Magnetization steps of spins 1 on a polyhedron of 12 triangles and 3 quadrilaterals

All 11 sites have spin s = 1. H = Σ J Sᵢ·Sⱼ over 24 bonds:
J = 1 on the path 1–2–…–11, 1–5, 1–10, 2–4, 2–8, 3–7, 3–8, 4–6, 4–7, 5–11, 6–11, 7–9, 7–11, 8–10, 9–11
Bound the lowest energy E(S) of each total spin. With M the total Sᶻ, which M are provably the ground state's in H − hM?

Bounds on E(S) are rounded outwards (lower ones down, upper ones up), and the largest ε is rounded up. Gaps, steps and percentages come from the printed numbers.

The polarized state has E(11) = 24×1 = 24. A magnon Σ uᵢS⁻ᵢ lowers this by ε if εuᵢ = Σⱼ J sⱼ(uᵢ − uⱼ). Here Σⱼ J sⱼ is 3 on {1}, 4 on {2,3,5,6,9,10}, 5 on {4,8,11} and 6 on {7}, which leads to ε(ε − 5)²(ε² − 8ε + 13)²(ε⁴ − 22ε³ + 173ε² − 566ε + 627) = 0. The largest ε is the top root of ε⁴ − 22ε³ + 173ε² − 566ε + 627, just under 7.8654. With each spin split into 2s spins 1/2, magnons are bosons whose hard cores and SᶻSᶻ repulsion (J > 0) only raise the energy, so E(11 − k) ≥ 24 − 7.8654k, and ε is the saturation field.

For S = 2, split H − 1.5M into solvable pieces, whose minima add up to a lower bound. S(A) sums the spins on the sites A, and a ⊗ b → c gives the sizes of two spins and of their sum. M′ is a piece's own M:
  0.5 S₁·S₂ − 0.5M′ is least at 1 ⊗ 1 → 0: 0.5×(−2) − 0.5×0 = −1; likewise S₁·S₅ and S₁·S₁₀
  0.5 S₂·S(1,4,8) is least at 1 ⊗ 3 → 2: 0.5×(−4) = −2; likewise S₅·S(1,4,11) and S₁₀·S(1,8,11)
  0.25 S(2,3,4)² − 0.5M′ is least at spin 0: 0.25×0 − 0.5×0 = 0; likewise S(2,3,8)², S(4,5,6)², S(5,6,11)², S(8,9,10)² and S(9,10,11)²
  0.25 S(3,4,7)² − 0.25M′ is least at spin 0: 0.25×0 − 0.25×0 = 0; likewise S(3,7,8)², S(4,6,7)², S(6,7,11)², S(7,8,9)² and S(7,9,11)²
Bonds in several pieces get their full J: 2×0.5 = 1 on 1–2, 2–3, 2–4, 3–4, 3–7, 4–7 (and bonds equivalent by symmetry). The pieces' fields total 3×0.5 = 1.5 on 1, 2, 5, 10; 2×0.5 + 2×0.25 = 1.5 on 3, 4, 6, 8, 9, 11; 6×0.25 = 1.5 on 7. Subtract the squares' s(s+1) terms, 18. The sum is −3×1 − 3×2 − 18 = −27, so at M = S, E(S) ≥ −27 + 1.5S.

A moment bound minimizes ⟨H⟩ requiring only ⟨O†O⟩ ≥ 0 for spin polynomials O of a given degree, and that S² acts as S(S+1) in the moments used. From degree 2 it also uses two facts about a sector's lowest state: ⟨[H, Sᵢ·Sⱼ×Sₖ]⟩ = 0, and ⟨[O, [H, O]]⟩ ≥ 0 for O = Σ c Sᵢ·Sⱼ. At S = 2 the sizes are 16 (<0.1 s) and 329 (0.3 s) moments. Certified bounds on E(S), with the pieces retuned for each S:
S | multiplets | magnons ≥ | pieces ≥ | degree 1 ≥ | degree 2 ≥ | trial ≤
10 | 10 | 16.134 | 15.526 | 2.651 | 16.036 | 16.135
9 | 55 | 8.269 | 7.714 | −3.873 | 8.962 | 9.148
8 | 209 | 0.403 | 0.642 | −9.627 | 2.712 | 2.948
7 | 605 | −7.462 | −5.500 | −14.614 | −2.744 | −2.480
6 | 1397 | −15.327 | −10.929 | −18.838 | −7.422 | −7.138
5 | 2640 | −23.193 | −15.417 | −22.298 | −11.328 | −11.023
4 | 4125 | −31.058 | −19.417 | −24.993 | −14.465 | −14.128
3 | 5313 | −38.924 | −22.417 | −26.919 | −16.819 | −16.445
2 | 5500 | −46.789 | −24.000 | −28.071 | −18.308 | −17.955
1 | 4213 | −54.654 | −25.500 | −28.436 | −18.960 | −18.612
0 | 1585 | −62.520 | −26.000 | −27.620 | −18.808 | −18.450

Relative to the spectrum's width, about 24 + 18.612 = 42.612, the worst gaps to the trial energies are 103% for magnons (at S = 0), 18% for pieces (at S = 0), 32% for degree 1 (at S = 10) and 0.88% for degree 2 (at S = 3).

M = S is lowest wherever its trial energy − hS is below the lower bound − hS′ of every other spin S′. That proves these steps below saturation:
  M = 1 between h = −18.612 + 18.808 = 0.196 and −18.308 + 18.612 = 0.304
  M = 2 between h = −17.955 + 18.96 = 1.005 and −16.819 + 17.955 = 1.136
  M = 3 between h = −16.445 + 18.308 = 1.863 and −14.465 + 16.445 = 1.98
  M = 4 between h = −14.128 + 16.819 = 2.691 and −11.328 + 14.128 = 2.8
  M = 5 between h = −11.023 + 14.465 = 3.442 and −7.422 + 11.023 = 3.601
  M = 6 between h = −7.138 + 11.328 = 4.19 and −2.744 + 7.138 = 4.394
  M = 7 between h = −2.48 + 7.422 = 4.942 and 2.712 + 2.48 = 5.192
  M = 8 between h = 2.948 + 2.744 = 5.692 and 8.962 − 2.948 = 6.014
  M = 9 between h = 9.148 − 2.712 = 6.436 and 16.134 − 9.148 = 6.986
  M = 10 between h = 16.135 − 8.962 = 7.173 and 24 − 16.135 = 7.865
The widest of these, at 10/11 of the full M, spans 8.8% of the saturation field. The table leaves M = 0 undecided.